Klein–Gordon levels of a pion bound to a Gaussian Th nucleus, from both sides

In the continuum in three dimensions (ħ = c = 1, unit mass), (E − V)²ψ = (1 − ∇²)ψ with V = −0.657 erf(0.3r)/r. This models a fixed nucleus with Z = 90, with rounded parameters and no other forces, and mc² is taken as 139.6 MeV. Bound the lowest positive E for ℓ = 0, ℓ = 1 and ℓ = 2. Errors are relative to the binding energy 1 − E.

Bounds are rounded outwards (lower ones down, upper ones up). Errors come from the printed numbers.

In each sector, and for any φ(r), completing a square gives 1 − ∇² ≥ M = 1 + φ′ + (2ℓ + 2)φ/r − φ². A solution needs (E − V)² ≥ M somewhere, and V ≤ 0, so E ≥ inf L with L = V + √M. From above, a trial energy E < 1 is at or above the level once ⟨(E − V)²⟩ ≥ 1 + ⟨p²⟩ in some state, so any reduced radial function u gives E ≤ ⟨V⟩ + √(1 + ⟨p²⟩ − ⟨V²⟩ + ⟨V⟩²). From a simple start, and with coefficients from convex optimization, each step adds the term that does best and can be rounded and proved in interval arithmetic, with near ties going to the shorter formula. A few of the others, picked by rank, are compared with it, using unrounded and uncertified optima. The tables give L at a few radii, the lower bound's error, and the time to round and prove it. Errors are measured from the middle of a validated node count's interval.

Take ℓ = 0. A point nucleus gives no bound, since 0.657 > 0.5.
1. With φ = 0.3, M = 0.6/r + 0.91 and L ≥ 0.8779, tightest at r ≈ 3.4.
2. Adding r e^(−0.1r) removes 92% of the error. That gain would be 98% as large with r/√(25 + r²) and 24% with 1/(0.5 + r). The constant drops out. With φ = 0.103r e^(−0.1r), M = 1 + 0.309e^(−0.1r) − 0.0103r e^(−0.1r) − 0.010609r²e^(−0.2r) and L ≥ 0.8994, tightest at r ≈ 2.7 and 9.3.
A node count gives 0.90115123 < E < 0.90115124.
step | L(0.9) | L(2.4) | L(4.3) | L(7) | L(10) | error | time
1 | 1.0385 | 0.8878 | 0.8821 | 0.9043 | 0.9192 | 24% | 20 ms
2 | 0.9084 | 0.8997 | 0.9013 | 0.9011 | 0.8998 | 1.8% | 40 ms
u = r e^(−0.28r) has ⟨p²⟩ = 49/625 = 0.0784, ⟨V⟩ ≈ −0.132772 and ⟨V²⟩ ≈ 0.019886, so the root is about 1.037373 and E ≤ 0.9047 (3.6%). u = r e^(−0.44√(r² + 25)) has ⟨p²⟩ ≈ 0.08443737, ⟨V⟩ ≈ −0.13938676 and ⟨V²⟩ ≈ 0.02113688, so the root is about 1.04054272 and E ≤ 0.9011560 (0.0048%). The Schrödinger level, near 0.90281 with its rest mass, is too high by about 1.7%.

Take ℓ = 1. As V ≥ −0.657/r, N = ½ + √(2.25 − 0.431649) ≈ 1.84846 gives E ≥ N/√(N² + 0.431649) ≥ 0.9422 (17%).
1. With φ = 0.32, M = 1.28/r + 0.8976 and L ≥ 0.9456, tightest at r ≈ 6.2.
2. Adding r/(100 + r²) removes 70% of the error. That gain would be 97% as large with r e^(−0.1r). With φ = 0.13 + 3.4r/(100 + r²), M = 0.52/r + 0.9831 + 17/(100 + r²) − 0.884r/(100 + r²) − 18.36r²/(100 + r²)² and L ≥ 0.949, tightest at r ≈ 4.4 and 11.
3. Adding r e^(−r) removes 59% of the error. That gain would be 73% as large with e^(−0.5r). With φ = 0.16 + 2.664r/(100 + r²) − 0.258r e^(−r), M = 0.64/r + 0.9744 + 13.32/(100 + r²) − 0.85248r/(100 + r²) − 1.29e^(−r) + 0.34056r e^(−r) − 12.424896r²/(100 + r²)² + 1.374624r²e^(−r)/(100 + r²) − 0.066564r²e^(−2r) and L ≥ 0.94987, tightest at r ≈ 5.0 and 9.5.
A node count gives 0.95046827 < E < 0.95046829.
step | L(2) | L(4.9) | L(7.9) | L(12) | L(20) | error | time
1 | 1.0416 | 0.9475 | 0.9463 | 0.9474 | 0.9478 | 9.8% | 20 ms
2 | 0.9775 | 0.9493 | 0.9499 | 0.9494 | 0.9563 | 3.0% | 70 ms
3 | 0.95114 | 0.94988 | 0.94999 | 0.95042 | 0.95663 | 1.2% | 0.2 s
u = r² e^(−0.28r) has ⟨p²⟩ = 49/625 = 0.0784, ⟨V⟩ ≈ −0.086842 and ⟨V²⟩ ≈ 0.008920, so the root is about 1.037796 and E ≤ 0.95096 (0.99%). u = r² e^(−0.324√(r² + 16)) has ⟨p²⟩ ≈ 0.08026008, ⟨V⟩ ≈ −0.08829824 and ⟨V²⟩ ≈ 0.00900449, so the root is about 1.03877436 and E ≤ 0.9504762 (0.016%).

Take ℓ = 2. As V ≥ −0.657/r, N = ½ + √(6.25 − 0.431649) ≈ 2.91213 gives E ≥ N/√(N² + 0.431649) ≥ 0.97548 (0.82%).
1. With φ = 0.223, M = 1.338/r + 0.950271 and L ≥ 0.97473, tightest at r ≈ 6.5 and ∞.
2. Adding r/(25 + r²) removes 84% of the error. That gain would be 99% as large with r/√(400 + r²). With φ = 0.219 + 0.1r/(25 + r²), M = 1.314/r + 0.952039 + 0.7/(25 + r²) − 0.0438r/(25 + r²) − 0.21r²/(25 + r²)² and L ≥ 0.97553, tightest at r ≈ 8.2 and 16.
3. Adding e^(−0.1r) removes 63% of the error. That gain would be 52% as large with r/(2 + r). With φ = 0.183 + 1.34r/(25 + r²) − 0.1811e^(−0.1r), M = 1.098/r + 0.966511 − 1.0866e^(−0.1r)/r + 0.0843926e^(−0.1r) − 0.03279721e^(−0.2r) + 9.38/(25 + r²) − 0.49044r/(25 + r²) + 0.485348r e^(−0.1r)/(25 + r²) − 4.4756r²/(25 + r²)² and L ≥ 0.975623, tightest at r ≈ 14.
A node count gives 0.97567832 < E < 0.97567833.
step | L(5) | L(9.7) | L(15) | L(22) | L(30) | error | time
1 | 0.97663 | 0.97544 | 0.97574 | 0.97567 | 0.97553 | 3.9% | 30 ms
2 | 0.97866 | 0.97554 | 0.97554 | 0.97555 | 0.97557 | 0.61% | 80 ms
3 | 0.976076 | 0.975646 | 0.975624 | 0.975666 | 0.975967 | 0.23% | 0.1 s
u = r³ e^(−0.22r) has ⟨p²⟩ = 0.0484, ⟨V⟩ ≈ −0.04801796 and ⟨V²⟩ ≈ 0.00273252, so the root is about 1.02370562 and E ≤ 0.9756877 (0.039%). u = r³ e^(−0.224√(r² + 2.25)) has ⟨p²⟩ ≈ 0.04945801, ⟨V⟩ ≈ −0.04854005 and ⟨V²⟩ ≈ 0.00278427, so the root is about 1.02422160 and E ≤ 0.9756816 (0.013%).

Without the node counts, the best bounds above put the steps from one of these levels to the next between 6.80 and 7.14 MeV, and between 3.510 and 3.604 MeV.